Casimir bounds for a Heisenberg magnet in a field on the infinite honeycomb bilayer

Site i has spin sᵢ and spin vector Sᵢ (ħ = 1), for which its name also stands. Letters name the sites of a cell, subscripts give the cell's coordinates, and H is the sum of h over all translations. Enclose the ground-state energy per cell, e₀, for
  (a) h = a₀₀·b₀₀ + a₁₀·b₀₀ + a₀₁·b₀₀ + c₀₀·d₀₀ + c₁₀·d₀₀ + c₀₁·d₀₀ + a₀₀·c₀₀ + b₀₀·d₀₀ − 6(a₀₀ᶻ + b₀₀ᶻ + c₀₀ᶻ + d₀₀ᶻ), with all spins 3/2
  (b) h = 3a₀₀·b₀₀ + 3a₁₀·b₀₀ + 3a₀₁·b₀₀ + 3c₀₀·d₀₀ + 3c₁₀·d₀₀ + 3c₀₁·d₀₀ + a₀₀·c₀₀ + b₀₀·d₀₀ − 29(a₀₀ᶻ + b₀₀ᶻ + c₀₀ᶻ + d₀₀ᶻ), with all spins 5/2

(a) Giving each term its own lowest eigenvalue, e₀ ≥ −66. Larger blocks can do better, and the addition of angular momenta solves some of them. Translates of a term count as the same term.

Two groups of sites whose spins add up to p and q have, at total spin S, a scalar product of at least [S(S+1) − p(p+1) − q(q+1)]/2. When a block's field μ equals one of its allowed values of S, S(S+1)/2 − μS is least there. Allowing single bonds to take shares of the field, write h as the sum of the left sides in
  a₀₁·b₀₀ − 2(b₀₀ + a₀₁)ᶻ ≥ (6 − 2·(15/4))/2 − 4 = −19/4
  a₁₀·b₀₀ − 2(b₀₀ + a₁₀)ᶻ ≥ −19/4
  a₀₀·b₀₀ − (a₀₀ + b₀₀)ᶻ ≥ (2 − 2·(15/4))/2 − 1 = −15/4
  a₀₀·c₀₀ − (a₀₀ + c₀₀)ᶻ ≥ −15/4
  b₀₀·d₀₀ − (b₀₀ + d₀₀)ᶻ ≥ −15/4
  c₀₁·d₀₀ − (d₀₀ + c₀₁)ᶻ ≥ −15/4
  c₁₀·d₀₀ − 2(d₀₀ + c₁₀)ᶻ ≥ −19/4
  c₀₀·d₀₀ − 2(c₀₀ + d₀₀)ᶻ ≥ −19/4
The shared terms add up: −1·2 − 1·2 − 1 − 1 = −6 for a₀₀ᶻ, b₀₀ᶻ; −1 − 1 − 1·2 − 1·2 = −6 for c₀₀ᶻ, d₀₀ᶻ. So e₀ ≥ −34.

If the spins of two groups of sites add up to p ≥ q, the scalar product of their spin vectors is at least −q(p + 1). Allowing stars (a site with some of its neighbours), write h as the sum of the left sides in
  (3/4)[a₀₁·b₀₀ − 2(b₀₀ + a₀₁)ᶻ] ≥ (3/4)[(6 − 2·(15/4))/2 − 4] = −57/16
  (3/4)[a₁₀·b₀₀ − 2(b₀₀ + a₁₀)ᶻ] ≥ −57/16
  (3/4)[a₀₀·b₀₀ − 2(a₀₀ + b₀₀)ᶻ] ≥ −57/16
  (3/4)[a₀₀·c₀₀ − 2(a₀₀ + c₀₀)ᶻ] ≥ −57/16
  (3/4)[b₀₀·d₀₀ − 2(b₀₀ + d₀₀)ᶻ] ≥ −57/16
  (3/4)[c₀₁·d₀₀ − 2(d₀₀ + c₀₁)ᶻ] ≥ −57/16
  (3/4)[c₁₀·d₀₀ − 2(d₀₀ + c₁₀)ᶻ] ≥ −57/16
  (3/4)[c₀₀·d₀₀ − 2(c₀₀ + d₀₀)ᶻ] ≥ −57/16
  (1/4)a₁₁·(b₁₀ + b₀₁ + b₁₁ + c₁₁) ≥ −(1/4)·(3/2)·7 = −21/8
  (1/4)d₀₀·(b₀₀ + c₀₀ + c₁₀ + c₀₁) ≥ −21/8
Here 3/4 + 1/4 = 1 for a₀₁·b₀₀, a₁₀·b₀₀, a₀₀·b₀₀, a₀₀·c₀₀, b₀₀·d₀₀, c₀₁·d₀₀, c₁₀·d₀₀, c₀₀·d₀₀; −(3/4)·2 − (3/4)·2 − (3/4)·2 − (3/4)·2 = −6 for a₀₀ᶻ, b₀₀ᶻ, c₀₀ᶻ, d₀₀ᶻ. So e₀ ≥ −135/4 = −33.75.

Allowing bipartite blocks (two groups with every bond between them), write h as the sum of the left sides in
  (2/3)[a₀₁·b₀₀ − 2(b₀₀ + a₀₁)ᶻ] ≥ (2/3)[(6 − 2·(15/4))/2 − 4] = −19/6
  (5/6)[a₁₀·b₀₀ − 2(b₀₀ + a₁₀)ᶻ] ≥ (5/6)[(6 − 2·(15/4))/2 − 4] = −95/24
  (2/3)[c₀₁·d₀₀ − 2(d₀₀ + c₀₁)ᶻ] ≥ −19/6
  (5/6)[c₁₀·d₀₀ − 2(d₀₀ + c₁₀)ᶻ] ≥ −95/24
  (1/6)a₁₁·(b₁₀ + b₀₁ + b₁₁) ≥ −(1/6)·(3/2)·(11/2) = −11/8
  (1/6)c₁₁·(d₁₀ + d₀₁ + d₁₁) ≥ −11/8
  (5/6)[(a₀₀ + d₀₀)·(b₀₀ + c₀₀) − 3(a₀₀ + b₀₀ + c₀₀ + d₀₀)ᶻ] ≥ (5/6)[(12 − 2·12)/2 − 9] = −25/2
  (1/6)[(b₀₀ + c₀₁)·(d₀₀ + a₀₁) − 3(b₀₀ + d₀₀ + a₀₁ + c₀₁)ᶻ] ≥ (1/6)[(12 − 2·12)/2 − 9] = −5/2
Here 2/3 + 1/6 + 1/6 = 1 for a₀₁·b₀₀, c₀₁·d₀₀; −(2/3)·2 − (5/6)·2 − (5/6)·3 − (1/6)·3 = −6 for a₀₀ᶻ, b₀₀ᶻ, c₀₀ᶻ, d₀₀ᶻ; 5/6 + 1/6 = 1 for a₁₀·b₀₀, c₁₀·d₀₀, a₀₀·c₀₀, b₀₀·d₀₀; 1/6 + 5/6 = 1 for a₀₀·b₀₀, c₀₀·d₀₀. So e₀ ≥ −32.

For an upper bound, take coherent spins in a plane that contains the field, with sites a to d at 300°, 60°, 60°, 300° from the field in every cell. Each bond gives its coupling times sᵢsⱼ times a cosine, and each site its field term with sᵢ times a cosine. Leaving out any zeros, ⟨h⟩ = (9/4)·(−1/2) + (9/4)·(−1/2) + (9/4)·(−1/2) + (9/4)·(−1/2) + (9/4)·(−1/2) + (9/4)·(−1/2) + (9/4)·(−1/2) + (9/4)·(−1/2) − 9·(1/2) − 9·(1/2) − 9·(1/2) − 9·(1/2) = −27.

Hence −32 ≤ e₀ ≤ −27, a gap of 19% of the trial energy's depth below the spectrum's mean (at 0).

(b) Term by term, e₀ ≥ −465.

Allowing single bonds to take shares of the field, write h as the sum of the left sides in
  3[a₀₁·b₀₀ − 3(b₀₀ + a₀₁)ᶻ] ≥ 3[(12 − 2·(35/4))/2 − 9] = −141/4
  a₁₀·b₀₀ − 2(b₀₀ + a₁₀)ᶻ ≥ (6 − 2·(35/4))/2 − 4 = −39/4
  2[a₁₀·b₀₀ − 3(b₀₀ + a₁₀)ᶻ] ≥ 2[(12 − 2·(35/4))/2 − 9] = −47/2
  3[a₀₀·b₀₀ − 3(a₀₀ + b₀₀)ᶻ] ≥ −141/4
  a₀₀·c₀₀ − 3(a₀₀ + c₀₀)ᶻ ≥ (12 − 2·(35/4))/2 − 9 = −47/4
  b₀₀·d₀₀ − 3(b₀₀ + d₀₀)ᶻ ≥ −47/4
  3[c₀₁·d₀₀ − 3(d₀₀ + c₀₁)ᶻ] ≥ −141/4
  3[c₁₀·d₀₀ − 3(d₀₀ + c₁₀)ᶻ] ≥ −141/4
  c₀₀·d₀₀ − 2(c₀₀ + d₀₀)ᶻ ≥ −39/4
  2[c₀₀·d₀₀ − 3(c₀₀ + d₀₀)ᶻ] ≥ −47/2
Here −3·3 − 1·2 − 2·3 − 3·3 − 1·3 = −29 for a₀₀ᶻ, b₀₀ᶻ; 1 + 2 = 3 for a₁₀·b₀₀, c₀₀·d₀₀; −1·3 − 3·3 − 3·3 − 1·2 − 2·3 = −29 for c₀₀ᶻ, d₀₀ᶻ. So e₀ ≥ −231. Allowing stars gains nothing.

Allowing bipartite blocks, write h as the sum of the left sides in
  3[a₀₁·b₀₀ − 3(b₀₀ + a₀₁)ᶻ] ≥ −141/4
  2[a₁₀·b₀₀ − 3(b₀₀ + a₁₀)ᶻ] ≥ −47/2
  3[a₀₀·b₀₀ − 3(a₀₀ + b₀₀)ᶻ] ≥ −141/4
  3[c₀₁·d₀₀ − 3(d₀₀ + c₀₁)ᶻ] ≥ −141/4
  2[c₁₀·d₀₀ − 3(d₀₀ + c₁₀)ᶻ] ≥ −47/2
  3[c₀₀·d₀₀ − 3(c₀₀ + d₀₀)ᶻ] ≥ −141/4
  (b₀₀ + c₁₀)·(d₀₀ + a₁₀) − 5(b₀₀ + d₀₀ + a₁₀ + c₁₀)ᶻ ≥ (30 − 2·30)/2 − 25 = −40
Here −3·3 − 2·3 − 3·3 − 1·5 = −29 for a₀₀ᶻ, b₀₀ᶻ, c₀₀ᶻ, d₀₀ᶻ; 2 + 1 = 3 for a₁₀·b₀₀, c₁₀·d₀₀. So e₀ ≥ −228.

For an upper bound, take coherent spins in a plane that contains the field, with sites a to d at 300°, 60°, 60°, 300° from the field in every cell. Then ⟨h⟩ = (75/4)·(−1/2) + (75/4)·(−1/2) + (75/4)·(−1/2) + (75/4)·(−1/2) + (75/4)·(−1/2) + (75/4)·(−1/2) + (25/4)·(−1/2) + (25/4)·(−1/2) − (145/2)·(1/2) − (145/2)·(1/2) − (145/2)·(1/2) − (145/2)·(1/2) = −415/2 = −207.5.

Hence −228 ≤ e₀ ≤ −207.5, a gap of 9.9% of the trial energy's depth below the spectrum's mean (at 0).